Completing the square for a quadratic-plus-quartic potential in two dimensions

(a) A particle in two dimensions has H = −∇² + V with V = r⁴ − 4r² (ħ²/2m = 1). E₀ is its lowest energy. Bound E₀ from below by factorizing H, and from above by a trial state.
(b) E₀ is its lowest energy with angular momentum ℓ = 1. The rest is as in (a).
(c) E₀ is its lowest energy with angular momentum ℓ = 2. The rest is as in (a).

Bounds are rounded outwards (lower ones down, upper ones up). Gaps, and the percentages by which bounds miss, come from the rounded numbers as printed.

(a) The ground state has no node, so work among radial states. Here ∇²ψ = ψ″ + ψ′/r, with weight r.

For real W(r), integrating ‖ψ′ + Wψ‖² by parts gives H = A†A + U, with A = d/dr + W and U = V + div W − W², where div W = W′ + W/r (it is enough to treat ψ that vanish near r = 0). As A†A ≥ 0, E₀ ≥ inf U, and a number lies under U if the difference can be written with no negative term.

With W = ar², U = (1 − a²)r⁴ − 4r² + 3ar, and inf U is largest near a = 0.451. For W = r²/2,
  div W = 3r/2 and W² = r⁴/4
  U = 3r⁴/4 − 4r² + 3r/2
  U + 3 = 3r⁴/4 − 4r² + 3r/2 + 3 = (r − 3/2)²(3r²/4 + 9r/4 + 5/16) + (3/4)(r − 7/4)² ≥ 0
so E₀ ≥ −3.

With W = br² + ar, U = (1 − b²)r⁴ − 2abr³ − (a² + 4)r² + 3br + 2a, and inf U is largest near a = −0.885 and b = 1.00. For W = r² − 4r/5,
  div W = 3r − 8/5 and W² = r⁴ − 8r³/5 + 16r²/25
  U = 8r³/5 − 116r²/25 + 3r − 8/5
  U + 13/6 = 8r³/5 − 116r²/25 + 3r + 17/30 = (8/5)r(r − 3/2)² + (4/25)(r − 15/8)² + 1/240 ≥ 0
so E₀ ≥ −13/6 > −2.167.

Upper bound. The mean energy of any trial state is at least E₀. The state ψ = e^(−ar²/2) has ⟨rⁿ⁺²⟩/⟨rⁿ⟩ = (n + 2)/(2a), and kinetic energy a. So ⟨H⟩ = a + 2/a² − 4/a, which has a minimum near a = 0.848, and a = 1 gives E₀ ≤ 1 + 2 − 4 = −1.

A more flexible state does better. Take ψ = (1 + 2r²)φ with φ = e^(−3r²/4), so that ψ′/φ = 5r/2 − 3r³. Averaging over the normalized φ², ⟨rⁿ⁺²⟩/⟨rⁿ⟩ = (n + 2)/3, so ⟨r²⟩ = 2/3, ⟨r⁴⟩ = 8/9, ⟨r⁶⟩ = 16/9 and ⟨r⁸⟩ = 128/27. Then
  norm = ⟨4r⁴ + 4r² + 1⟩ = 32/9 + 8/3 + 1 = 65/9
  kinetic = ⟨9r⁶ − 15r⁴ + 25r²/4⟩ = 16 − 40/3 + 25/6 = 41/6
  potential = ⟨4r⁸ − 12r⁶ − 15r⁴ − 4r²⟩ = 512/27 − 64/3 − 40/3 − 8/3 = −496/27
and E₀ ≤ (41/6 − 496/27)/(65/9) = −623/390 < −1.597.

So −2.167 ≤ E₀ ≤ −1.597, a gap of 24% of the zero-point energy (2.33). Numerically (uncertified) E₀ ≈ −1.6747. On the same scale the lower bounds −3.000 and −2.167 miss it by 57% and 21%, and the upper bounds −1.000 and −1.597 by 29% and 3.3%. In the numerical state, and for the last W, ⟨A†A⟩ makes up 4% of E₀ + 13/6 and ⟨U + 13/6⟩ the other 96%.

(b) Writing ψ = re^(iθ)f(r) makes f a radial function in 4 dimensions, with ∇²f = f″ + 3f′/r and weight r³.

For real W(r), integrating ‖f′ + Wf‖² by parts gives H = A†A + U, with A = d/dr + W and U = V + div W − W², where div W = W′ + 3W/r (it is enough to treat f that vanish near r = 0).

With W = ar², U = (1 − a²)r⁴ − 4r² + 5ar, and inf U is largest near a = 0.632. For W = 2r²/3,
  div W = 10r/3 and W² = 4r⁴/9
  U = 5r⁴/9 − 4r² + 10r/3
  U + 11/8 = 5r⁴/9 − 4r² + 10r/3 + 11/8 = (r − 33/20)²(5r²/9 + 11r/6 + 50/99) + 257r²/7920 + 7r/800 ≥ 0
so E₀ ≥ −11/8 = −1.375.

With W = br² + ar, U = (1 − b²)r⁴ − 2abr³ − (a² + 4)r² + 5br + 4a, and inf U is largest near a = −0.250 and b = 0.790. For W = 3r²/4 − r/4,
  div W = 15r/4 − 1 and W² = 9r⁴/16 − 3r³/8 + r²/16
  U = 7r⁴/16 + 3r³/8 − 65r²/16 + 15r/4 − 1
  U + 265/256 = 7r⁴/16 + 3r³/8 − 65r²/16 + 15r/4 + 9/256 = (r − 3/2)²(7r²/16 + 27r/16 + 1/64) ≥ 0
so E₀ ≥ −265/256 > −1.036.

With W = sr² + kr + b + a/r, U = (1 − s²)r⁴ − 2ksr³ − (2bs + k² + 4)r² + (−2as − 2bk + 5s)r − 2ak − b² + 4k + (3b − 2ab)/r + (2a − a²)/r², and inf U is largest near a = 0.366, b = −0.564, k = −0.358 and s = 1.00. For W = r² − 7r/20 − 3/5 + 2/(5r),
  div W = 5r − 7/5 − 9/(5r) + 4/(5r²) and W² = r⁴ − 7r³/10 − 431r²/400 + 61r/50 + 2/25 − 12/(25r) + 4/(25r²)
  U = 7r³/10 − 1169r²/400 + 189r/50 − 37/25 − 33/(25r) + 16/(25r²)
  r²(U + 5/8) = 7r⁵/10 − 1169r⁴/400 + 189r³/50 − 171r²/200 − 33r/25 + 16/25 = (r − 8/5)²[(7/10)r(r − 3/4)² + (147/400)(r − 337/420)² + 2099/480000] + (961/40000)(r − 152/155)² ≥ 0
so E₀ ≥ −5/8 = −0.625.

Upper bound. The state f = e^(−ar²/2) has ⟨rⁿ⁺²⟩/⟨rⁿ⟩ = (n + 4)/(2a), and kinetic energy 2a. So ⟨H⟩ = 2a + 6/a² − 8/a, which has a minimum near a = 1.13, and a = 1 gives E₀ ≤ 2 + 6 − 8 = 0.

A more flexible state does better. Take f = (1 + 7r²/4)φ with φ = e^(−7r²/8), so that f′/φ = 7r/4 − 49r³/16. Averaging over the normalized φ², ⟨rⁿ⁺²⟩/⟨rⁿ⟩ = 2(n + 4)/7, so ⟨r²⟩ = 8/7, ⟨r⁴⟩ = 96/49, ⟨r⁶⟩ = 1536/343 and ⟨r⁸⟩ = 30720/2401. Then
  norm = ⟨49r⁴/16 + 7r²/2 + 1⟩ = 6 + 4 + 1 = 11
  kinetic = ⟨2401r⁶/256 − 343r⁴/32 + 49r²/16⟩ = 42 − 21 + 7/2 = 49/2
  potential = ⟨49r⁸/16 − 35r⁶/4 − 13r⁴ − 4r²⟩ = 1920/49 − 1920/49 − 1248/49 − 32/7 = −1472/49
and E₀ ≤ (49/2 − 1472/49)/11 = −543/1078 < −0.503.

So −0.625 ≤ E₀ ≤ −0.503, a gap of 3.5% of the height above the bottom of the well (3.44). Numerically (uncertified) E₀ ≈ −0.5621. On the same scale the lower bounds −1.375, −1.036 and −0.625 miss it by 24%, 14% and 1.8%, and the upper bounds 0.000 and −0.503 by 16% and 1.7%. In the numerical state, and for the last W, ⟨A†A⟩ makes up 10% of E₀ + 5/8 and ⟨U + 5/8⟩ the other 90%.

(c) Writing ψ = r²e^(2iθ)f(r) makes f a radial function in 6 dimensions, with ∇²f = f″ + 5f′/r and weight r⁵.

For real W(r), integrating ‖f′ + Wf‖² by parts gives H = A†A + U, with A = d/dr + W and U = V + div W − W², where div W = W′ + 5W/r (it is enough to treat f that vanish near r = 0).

With W = ar², U = (1 − a²)r⁴ − 4r² + 7ar, and inf U is largest near a = 0.859. For W = r²/2,
  div W = 7r/2 and W² = r⁴/4
  U = 3r⁴/4 − 4r² + 7r/2
  U + 1/6 = 3r⁴/4 − 4r² + 7r/2 + 1/6 = r(r − 11/8)²(3r/4 + 33/16) + (65/256)(r − 4/5)² + 7r/1024 + 1/240 ≥ 0
so E₀ ≥ −1/6 > −0.17.

Upper bound. Take f = φ = r^(3/2) e^(−r²), so that f′/φ = 3/(2r) − 2r. Averaging over the normalized φ², ⟨rⁿ⁺²⟩/⟨rⁿ⟩ = (n + 9)/4, so ⟨1/r²⟩ = 4/7, ⟨r²⟩ = 9/4 and ⟨r⁴⟩ = 99/16. Then
  kinetic = ⟨4r² − 6 + 9/(4r²)⟩ = 9 − 6 + 9/7 = 30/7
  potential = ⟨r⁴ − 4r²⟩ = 99/16 − 9 = −45/16
and E₀ ≤ 30/7 − 45/16 = 165/112 < 1.48.

So −0.17 ≤ E₀ ≤ 1.48, a gap of 31% of the height above the bottom of the well (5.37). Numerically (uncertified) E₀ ≈ 1.368. On the same scale the lower bound misses it by 29%, and the upper by 2.1%. In the numerical state, ⟨A†A⟩ makes up 34% of E₀ + 1/6 and ⟨U + 1/6⟩ the other 66%.